Smearing bounds for a quantum plasma of three species

Point charges Z fill space on a rigid background of charge density −3/(4πr_s³), with Coulomb forces, in Hartree units. We bound the ground-state energy per particle, ε, at r_s = 0.1, 0.4, 2 and 15.

Species | Fixed share | Z | Mass | Statistics
A | 0.5 | 2 | 1 | Bose
B | 0.4 | 3 | 2 | Bose
C | 0.1 | 4 | 3 | Bose

Bounds are rounded outwards (lower ones down, upper ones up), and each species' trial energy is rounded up. Gaps come from the printed numbers.

Following Lieb and Narnhofer, smear each charge over a radius R, with a share Q(y) of it within yR. By Newton's theorem that lowers the repulsion, and with the self-energies Z²α/R added the electrostatic energy is positive. Here α = (1 + ∫₀¹Q²/y² dy)/2. The background costs ZβR²/(2r_s³) more, with β = ∫₀¹y² dQ. The best R = r_s∛(Zα/β) bounds the potential energy by −cZ^(5/3)/r_s, where c = (3/2)∛(α²β).

(a) The density ∝ y²(1 + 2y)(1 − y³) has Q = (72/67)y⁵ + (120/67)y⁶ − (45/67)y⁸ − (80/67)y⁹, so Q²/y² = (5184/4489)y⁸ + (17280/4489)y⁹ + (14400/4489)y¹⁰ − (6480/4489)y¹¹ − (22320/4489)y¹² − (19200/4489)y¹³ + (2025/4489)y¹⁴ + (7200/4489)y¹⁵ + (6400/4489)y¹⁶. Then 2α = 1 + 576/4489 + 1728/4489 + 14400/49379 − 540/4489 − 22320/58357 − 9600/31423 + 135/4489 + 450/4489 + 6400/76313 = 92490966/76389313, and β = 360/469 + 90/67 − 36/67 − 720/737 = 3078/5159. So ∛(α/β) = 1.005 and c ≤ 0.9037.

(b) The density ∝ y(1 + 5y³) has Q = (7/27)y⁴ + (20/27)y⁷, so Q²/y² = (49/729)y⁶ + (280/729)y⁹ + (400/729)y¹². Then 2α = 1 + 7/729 + 28/729 + 400/9477 = 1148/1053, and β = 14/81 + 140/243 = 182/243. So ∛(α/β) = 0.8995 and c ≤ 0.9091.

(c) The density ∝ (1 − y⁶)/y has Q = (4/3)y² − (1/3)y⁸, so Q²/y² = (16/9)y² − (8/9)y⁸ + (1/9)y¹⁴. Then 2α = 1 + 16/27 − 8/81 + 1/135 = 608/405, and β = 2/3 − 4/15 = 2/5. So ∛(α/β) = 1.233 and c ≤ 0.9129.

The uniform ball has α = β = 3/5 and c = 9/10, the best of these. Here ⟨Z^(5/3)⟩ = 0.5 × 3.1748 + 0.4 × 6.2403 + 0.1 × 10.079 = 5.0914, which one radius for all would raise to ∛(⟨Z²⟩²⟨Z⟩) = ∛(7.2² × 2.6) = 5.1272. The kinetic energy is dropped. From above, bosons take a Bogoliubov state or a bcc crystal of Gaussians. The species are either mixed but independent, or apart in neutral domains, and the table has each one's energy per particle.

r_s | 0.1 | 0.4 | 2 | 15
ε ≥, uniform balls of one radius | −46.15 | −11.54 | −2.308 | −0.3077
ε ≥, (a) | −46.02 | −11.51 | −2.301 | −0.3068
ε ≥, (b) | −46.29 | −11.58 | −2.315 | −0.3086
ε ≥, (c) | −46.48 | −11.62 | −2.324 | −0.3099
ε ≥, uniform balls with R ∝ ∛Z | −45.83 | −11.46 | −2.292 | −0.3055
A mixed | −6.49 (Bogoliubov) | −1.86 (Bogoliubov) | −0.569 (crystal) | −0.1152 (crystal)
B mixed | −15.75 (Bogoliubov) | −5.86 (crystal) | −1.718 (crystal) | −0.2665 (crystal)
C mixed | −26.94 (crystal) | −9.40 (crystal) | −2.178 (crystal) | −0.3108 (crystal)
ε ≤, mixed | −12.23 | −4.21 | −1.189 | −0.1952
A apart | −8.55 (Bogoliubov) | −2.49 (Bogoliubov) | −0.680 (crystal) | −0.1529 (crystal)
B apart | −20.04 (Bogoliubov) | −6.78 (crystal) | −2.143 (crystal) | −0.3410 (crystal)
C apart | −36.67 (crystal) | −15.72 (crystal) | −3.901 (crystal) | −0.5721 (crystal)
ε ≤, apart | −15.95 | −5.52 | −1.587 | −0.2700
best gap/(0.9⟨Z^(5/3)⟩/r_s) | 65% | 52% | 31% | 12%